Order of two Bloch levels at k = (1/2, 0, 1/2) in a body-centred tetragonal lattice with space group I4/mmm

A particle in the infinite continuum has H = −∇² + V, with

V = −5 C₁
C₁ = cos 2x cos y cos z + cos x cos 2y cos z

The coordinates are the phases bᵢ·r of the conventional cell's reciprocal basis, so ∇² = ∂x² + ∂y² + 0.25∂z², with energies in units of ħ²b₁²/2m. Reciprocal vectors G = (h, j, l) have integer entries with h + j + l even, and |G|² = h² + j² + 0.25l².

At Bloch vector k = (1/2, 0, 1/2), sector A is even under (x, y, z) → (−x, y, −z) and (x, −y, z). Sector B is even under (x, −y, z), and odd under (−x, −y, −z). Bound their lowest levels, E_A and E_B, and Δ = E_B − E_A.

Bounds are rounded outwards (lower ones down, upper ones up). Percentages, and bounds on Δ for this V, come from the printed numbers.

Term by term, V ≥ v = −(5×2) = −10.

Sector A has symmetrized waves of kinetic energy 0.3125, 0.8125, 1.3125, …, of which 20 are needed.

function | kinetic energy t | mean square
f₁ = cos(x/2 + z/2) | 0.3125 | 1/2
f₂ = cos(x/2 − 3z/2) | 0.8125 | 1/2
f₃ = cos(x/2 − z/2) cos y | 1.3125 | 1/4
f₄ = cos(x/2 + 3z/2) cos y | 1.8125 | 1/4
f₅ = cos(3x/2 + z/2) cos y | 3.3125 | 1/4
f₆ = cos(3x/2 − 3z/2) cos y | 3.8125 | 1/4
f₇ = cos(x/2 + z/2) cos 2y | 4.3125 | 1/4
f₈ = cos(x/2 − 3z/2) cos 2y | 4.8125 | 1/4
f₉ = cos(3x/2 − z/2) cos 2y | 6.3125 | 1/4
f₁₀ = cos(3x/2 + 3z/2) cos 2y | 6.8125 | 1/4
f₁₁ = cos(5x/2 − z/2) cos y | 7.3125 | 1/4
f₁₂ = cos(5x/2 + 3z/2) cos y | 7.8125 | 1/4
f₁₃ = cos(x/2 − z/2) cos 3y | 9.3125 | 1/4
f₁₄ = cos(x/2 + 3z/2) cos 3y | 9.8125 | 1/4
f₁₅ = cos(7x/2 − z/2) | 12.3125 | 1/2
f₁₆ = cos(7x/2 + 3z/2) | 12.8125 | 1/2
f₁₇ = cos(5x/2 − z/2) cos 3y | 15.3125 | 1/4
f₁₈ = cos(5x/2 + 3z/2) cos 3y | 15.8125 | 1/4
f₁₉ = cos(7x/2 − z/2) cos 2y | 16.3125 | 1/4
f₂₀ = cos(7x/2 + 3z/2) cos 2y | 16.8125 | 1/4

C₁f₁ = (1/4) f₅ + (1/4) f₆ + (1/4) f₇ + (1/4) f₈ + (1/4) f₉ + (1/4) f₁₀ + (1/4) f₁₁ + (1/4) f₁₂
Vf₁ = −1.25 f₅ − 1.25 f₆ − 1.25 f₇ − 1.25 f₈ − 1.25 f₉ − 1.25 f₁₀ − 1.25 f₁₁ − 1.25 f₁₂
C₁f₅ = (1/8) f₁ + (1/8) f₂ + (1/8) f₃ + (1/8) f₄ + (1/8) f₇ + (1/8) f₈ + (1/8) f₁₁ + (1/8) f₁₂ + (1/8) f₁₃ + (1/8) f₁₄ + (1/8) f₁₅ + (1/8) f₁₆ + (1/8) f₁₇ + (1/8) f₁₈ + (1/8) f₁₉ + (1/8) f₂₀
Vf₅ = −0.625 f₁ − 0.625 f₂ − 0.625 f₃ − 0.625 f₄ − 0.625 f₇ − 0.625 f₈ − 0.625 f₁₁ − 0.625 f₁₂ − 0.625 f₁₃ − 0.625 f₁₄ − 0.625 f₁₅ − 0.625 f₁₆ − 0.625 f₁₇ − 0.625 f₁₈ − 0.625 f₁₉ − 0.625 f₂₀

So f₁ has energy θ = 0.3125, and squared couplings (after normalization) w₅ = 1.25²/2 = 0.78125, w₆ = 1.25²/2 = 0.78125, w₇ = 1.25²/2 = 0.78125, w₈ = 1.25²/2 = 0.78125, w₉ = 1.25²/2 = 0.78125, w₁₀ = 1.25²/2 = 0.78125, w₁₁ = 1.25²/2 = 0.78125 and w₁₂ = 1.25²/2 = 0.78125. Orthogonal to f₁ and f₅, H ≥ t + v ≥ 0.8125 − 10 = −9.1875. So E = −9.27 is a lower bound if the Schur complement of H − E on f₁ and f₅ is nonnegative. Each other function lowers that by at most the product of its couplings over t + v − E, which leaves 1/2 × [[a, b], [b, c]], with
a = 9.5825 − 0.78125/3.0825 − 0.78125/3.5825 − 0.78125/4.0825 − 0.78125/5.5825 − 0.78125/6.0825 − 0.78125/6.5825 − 0.78125/7.0825 ≥ 8.422
c = 6.29125 − 0.390625/0.0825 − 0.1953125/0.5825 − 0.1953125/1.0825 − 0.1953125/3.5825 − 0.1953125/4.0825 − 0.1953125/6.5825 − 0.1953125/7.0825 − 0.1953125/8.5825 − 0.1953125/9.0825 − 0.390625/11.5825 − 0.390625/12.0825 − 0.1953125/14.5825 − 0.1953125/15.0825 − 0.1953125/15.5825 − 0.1953125/16.0825 ≥ 0.719
|b| = |−0.625 − 0.390625/3.5825 − 0.390625/4.0825 − 0.390625/6.5825 − 0.390625/7.0825| ≤ 0.945
As a > 0 and ac ≥ b², E_A ≥ −9.27. From above, f₁ + u f₅ has energy (0.3125 − 1.25 u + 1.65625 u²)/(1 + 0.5 u²), and u = 0.39 gives E_A ≤ 0.08.

Sector B starts at t = 0.3125, 0.8125, 1.3125, …, of which 20 are needed.

function | t | mean square
g₁ = sin(x/2 + z/2) | 0.3125 | 1/2
g₂ = sin(x/2 − 3z/2) | 0.8125 | 1/2
g₃ = sin(x/2 − z/2) cos y | 1.3125 | 1/4
g₄ = sin(x/2 + 3z/2) cos y | 1.8125 | 1/4
g₅ = sin(3x/2 + z/2) cos y | 3.3125 | 1/4
g₆ = sin(3x/2 − 3z/2) cos y | 3.8125 | 1/4
g₇ = sin(x/2 + z/2) cos 2y | 4.3125 | 1/4
g₈ = sin(x/2 − 3z/2) cos 2y | 4.8125 | 1/4
g₉ = sin(3x/2 − z/2) cos 2y | 6.3125 | 1/4
g₁₀ = sin(3x/2 + 3z/2) cos 2y | 6.8125 | 1/4
g₁₁ = sin(5x/2 − z/2) cos y | 7.3125 | 1/4
g₁₂ = sin(5x/2 + 3z/2) cos y | 7.8125 | 1/4
g₁₃ = sin(x/2 − z/2) cos 3y | 9.3125 | 1/4
g₁₄ = sin(x/2 + 3z/2) cos 3y | 9.8125 | 1/4
g₁₅ = sin(7x/2 − z/2) | 12.3125 | 1/2
g₁₆ = sin(7x/2 + 3z/2) | 12.8125 | 1/2
g₁₇ = sin(5x/2 − z/2) cos 3y | 15.3125 | 1/4
g₁₈ = sin(5x/2 + 3z/2) cos 3y | 15.8125 | 1/4
g₁₉ = sin(7x/2 − z/2) cos 2y | 16.3125 | 1/4
g₂₀ = sin(7x/2 + 3z/2) cos 2y | 16.8125 | 1/4

C₁g₁ = −(1/4) g₅ − (1/4) g₆ − (1/4) g₇ − (1/4) g₈ + (1/4) g₉ + (1/4) g₁₀ + (1/4) g₁₁ + (1/4) g₁₂
Vg₁ = 1.25 g₅ + 1.25 g₆ + 1.25 g₇ + 1.25 g₈ − 1.25 g₉ − 1.25 g₁₀ − 1.25 g₁₁ − 1.25 g₁₂
C₁g₅ = −(1/8) g₁ − (1/8) g₂ + (1/8) g₃ + (1/8) g₄ − (1/8) g₇ − (1/8) g₈ + (1/8) g₁₁ + (1/8) g₁₂ + (1/8) g₁₃ + (1/8) g₁₄ + (1/8) g₁₅ + (1/8) g₁₆ + (1/8) g₁₇ + (1/8) g₁₈ + (1/8) g₁₉ + (1/8) g₂₀
Vg₅ = 0.625 g₁ + 0.625 g₂ − 0.625 g₃ − 0.625 g₄ + 0.625 g₇ + 0.625 g₈ − 0.625 g₁₁ − 0.625 g₁₂ − 0.625 g₁₃ − 0.625 g₁₄ − 0.625 g₁₅ − 0.625 g₁₆ − 0.625 g₁₇ − 0.625 g₁₈ − 0.625 g₁₉ − 0.625 g₂₀

Here θ = 0.3125, and w₅ = 1.25²/2 = 0.78125, w₆ = 1.25²/2 = 0.78125, w₇ = 1.25²/2 = 0.78125, w₈ = 1.25²/2 = 0.78125, w₉ = 1.25²/2 = 0.78125, w₁₀ = 1.25²/2 = 0.78125, w₁₁ = 1.25²/2 = 0.78125 and w₁₂ = 1.25²/2 = 0.78125. Keeping g₁ and g₅, with E = −9.26 below 0.8125 − 10:
a = 9.5725 − 0.78125/3.0725 − 0.78125/3.5725 − 0.78125/4.0725 − 0.78125/5.5725 − 0.78125/6.0725 − 0.78125/6.5725 − 0.78125/7.0725 ≥ 8.409
c = 6.28625 − 0.390625/0.0725 − 0.1953125/0.5725 − 0.1953125/1.0725 − 0.1953125/3.5725 − 0.1953125/4.0725 − 0.1953125/6.5725 − 0.1953125/7.0725 − 0.1953125/8.5725 − 0.1953125/9.0725 − 0.390625/11.5725 − 0.390625/12.0725 − 0.1953125/14.5725 − 0.1953125/15.0725 − 0.1953125/15.5725 − 0.1953125/16.0725 ≥ 0.053
|b| = |0.625 − 0.390625/3.5725 − 0.390625/4.0725 − 0.390625/6.5725 − 0.390625/7.0725| ≤ 0.306
As a > 0 and ac ≥ b², E_B ≥ −9.26. From above, g₁ + u g₅ has energy (0.3125 + 1.25 u + 1.65625 u²)/(1 + 0.5 u²), and u = −0.39 gives E_B ≤ 0.08.

So far −9.34 ≤ Δ ≤ 9.35, which leaves the order open. Now let P project on a sector's n functions of least kinetic energy, listed above or not. Ritz's upper bound ignores the rest. Schur's lower bound keeps the couplings to them, but lowers V to −10 among them. Aronszajn's lowers W = V + 10 ≥ 0 to WP(PWP)⁻¹PW, and also bounds the second level, which Temple's inequality needs.

sector | n | Ritz (upper) | Schur | Aronszajn | Temple | (upper − best lower)/splitting | time
A | 1 | 0.32 | −9.19 | −9.19 | no bound | 577% | 3 ms
A | 3 | 0.32 | −8.26 | −8.19 | no bound | 516% | 3 ms
A | 8 | −0.38 | −7.33 | −6.79 | no bound | 389% | 4 ms
A | 18 | −1.33 | −5.39 | −4.61 | no bound | 199% | 6 ms
A | 41 | −2.27 | −3.46 | −3.17 | −8.16 | 55% | 10 ms
A | 91 | −2.68 | −2.81 | −2.79 | −3.52 | 6.7% | 22 ms
A | 202 | −2.7553 | −2.7611 | −2.7607 | −2.8309 | 0.33% | 83 ms
A | 316 | −2.75933 | −2.75981 | −2.75978 | −2.76837 | 0.027% | 0.2 s
B | 1 | 0.32 | −9.19 | −9.19 | no bound | 577% | 3 ms
B | 3 | 0.32 | −8.25 | −8.19 | no bound | 516% | 4 ms
B | 8 | 0.32 | −7.23 | −6.78 | no bound | 431% | 4 ms
B | 18 | −0.46 | −4.90 | −4.39 | no bound | 238% | 4 ms
B | 41 | −0.90 | −1.97 | −1.68 | no bound | 47% | 10 ms
B | 91 | −1.04 | −1.17 | −1.15 | −25.24 | 6.7% | 23 ms
B | 202 | −1.1084 | −1.1128 | −1.1125 | −1.9246 | 0.25% | 82 ms
B | 316 | −1.11143 | −1.11173 | −1.11172 | −1.19162 | 0.018% | 0.2 s

Hence 1.64761 ≤ Δ ≤ 1.64835, and A is lower. The table's percentages take the splitting as 1.64798. Among all the levels at this k (uncertified), E_A is band 1 and E_B is band 2.

First-order perturbation theory gives Δ = 0, missing the splitting. Second order gives 0.3125 − 0.78125/3 − 0.78125/3.5 − 0.78125/4 − 0.78125/4.5 − 0.78125/6 − 0.78125/6.5 − 0.78125/7 − 0.78125/7.5 ≈ −1.006 for A, which is provably too high, by about 106% of |Δ|. For B it gives 0.3125 − 0.78125/3 − 0.78125/3.5 − 0.78125/4 − 0.78125/4.5 − 0.78125/6 − 0.78125/6.5 − 0.78125/7 − 0.78125/7.5 ≈ −1.006, which is provably too high, by about 6.4% of |Δ|.

With λV in place of V, second order predicts Δ ≈ 0 at every λ.

λ | certified Δ
−1 | [−1.65, −1.64]
0.25 | [0.0191, 0.0192]
0.5 | [0.278, 0.279]
1 | [1.64, 1.65]
2 | [2.62, 2.66]
4 | [3.67, 4.26]